A massless particle in the Morse potential: local-energy bounds for a nonlocal operator

In the continuum in three dimensions (ħ = c = 1), H = |p| + V(r), where |p| = √(−∇²) and V = 20(12e^(−2r) − 2e^(−r)). Bound the lowest level E for ℓ = 0 and ℓ = 1. Gaps are relative to the binding energy.

Bounds are rounded outwards (lower ones down, upper ones up). Gaps come from the printed numbers.

Dividing out r^ℓ turns each sector into the radial problem in D = 3 + 2ℓ dimensions. The kernel of |p| is negative off the diagonal, so Barta's inequality survives: E ≥ inf L, with L = V + (|p|ψ)/ψ, for any positive ψ. Take ψ = z^h Q(z), with z = a²/(a² + r²), h = (D + 1)/2 and a polynomial Q. Since z^h is the Poisson kernel, |p| acts on it by a derivative in a, and further derivatives give |p|z^(h+j) = z^h Tⱼ(z)/a, with T₀ = 2hz − 1 and Tⱼ₊₁ = Tⱼ + [Tⱼ/2 − (1 − z)(hTⱼ + zTⱼ′)]/(h + j). For each number of terms, a is chosen anew and linear programs choose Q, which is rounded to integers, and interval arithmetic proves each infimum. The tables show L at a few radii, the Ritz upper bound from the same functions, and the gap between the two bounds.

For ℓ = 0, D = 3, and the recursion starts with T₀ = −1 + 4z, T₁ = −1/4 − 2z + 6z², T₂ = −1/8 − z/2 − 3z² + 8z³ and T₃ = −5/64 − z/4 − 3z²/4 − 4z³ + 10z⁴.
- a = 4 and Q = 1 give L = V + (−1 + 4z)/4 ≥ −1.2, tightest at r ≈ 2.5. This ψ has ⟨|p|⟩ = 3/8 and ⟨V⟩ ≈ 1.94024.
- a = 2.5 and Q = 337 − 336z give L = V + (−506 + 4040z − 4032z²)/(5Q) ≥ −1.08, tightest at r ≈ 2.6.
- a = 1.5 and Q = 8 − 25z + 20z² give L = V + (−17 + 288z − 840z² + 640z³)/(6Q) ≥ −0.96, tightest at r ≈ 2.6.
- a = 2 and Q = 1 + 11z − 35z² + 25z³ give L = V + (−85 − 432z + 9744z² − 24320z³ + 16000z⁴)/(128Q) ≥ −0.86, tightest at r ≈ 2.7.
- a = 2.5 and Q = 123 − 1441z + 7340z² − 15988z³ + 15328z⁴ − 5361z⁵ give L ≥ −0.656, tightest at r ≈ 2.6 and 4.6.
terms | L(0.6) | L(1.5) | L(3) | L(8) | L(15) | lower | upper | gap | lower bound's time
1 | 51.06 | 3.650 | −1.007 | −0.063 | −0.184 | −1.2 | 2.3153 | 622% | 8 ms
2 | 47.32 | 3.657 | −0.922 | −0.130 | −0.244 | −1.08 | −0.1596 | 163% | 0.1 s
3 | 52.50 | 2.024 | −0.865 | −0.203 | −0.306 | −0.96 | −0.0407 | 163% | 0.2 s
4 | 52.63 | 1.164 | −0.791 | −0.429 | −0.593 | −0.86 | −0.4229 | 77% | 0.4 s
6 | 52.01 | −0.388 | −0.623 | −0.016 | −0.060 | −0.656 | −0.5521 | 18% | 3.4 s
With up to eight terms Ritz reaches −0.5636, which leaves a gap of 16% of the binding energy, itself about 0.565.

For ℓ = 1, D = 5, and the recursion starts with T₀ = −1 + 6z, T₁ = −1/6 − 2z + 8z², T₂ = −1/16 − 3z/8 − 3z² + 10z³ and T₃ = −1/32 − 3z/20 − 3z²/5 − 4z³ + 12z⁴.
- a = 3 and Q = 1 give L = V + (−1 + 6z)/3 ≥ −0.84, tightest at r ≈ 2.6. This ψ has ⟨|p|⟩ = 5/6 and ⟨V⟩ ≈ 1.0095.
- a = 2.5 and Q = 306 − 305z give L = V + (−1531 + 14676z − 14640z²)/(15Q) ≥ −0.76, tightest at r ≈ 2.6.
- a = 2 and Q = 5 − 14z + 10z² give L = V + (−79 + 1302z − 3408z² + 2400z³)/(48Q) ≥ −0.64, tightest at r ≈ 2.6.
- a = 2 and Q = 2 + 12z − 48z² + 39z³ give L = V + (−355 + 24z + 34656z² − 101760z³ + 74880z⁴)/(320Q) ≥ −0.56, tightest at r ≈ 2.7 and ∞.
- a = 2.5 and Q = 114 − 1301z + 6702z² − 14905z³ + 14603z⁴ − 5212z⁵ give L ≥ −0.411, tightest at r ≈ 2.6 and 4.5.
terms | L(0.6) | L(2) | L(4) | L(8) | L(20) | lower | upper | gap | lower bound's time
1 | 51.92 | 0.034 | −0.265 | −0.100 | −0.289 | −0.84 | 1.8429 | 754% | 9 ms
2 | 47.52 | 0.079 | −0.218 | −0.095 | −0.290 | −0.76 | −0.1252 | 178% | 0.2 s
3 | 53.98 | −0.184 | −0.137 | −0.081 | −0.285 | −0.64 | −0.2709 | 104% | 0.3 s
4 | 54.13 | −0.014 | −0.270 | −0.324 | −0.520 | −0.56 | −0.2818 | 78% | 0.3 s
6 | 52.52 | −0.269 | −0.387 | 0.046 | −0.118 | −0.411 | −0.3493 | 17% | 3.1 s
With up to eight terms Ritz reaches −0.3552, which leaves a gap of 16% of the binding energy, itself about 0.356.

The step from ℓ = 0 to ℓ = 1 is between 0.15 and 0.31.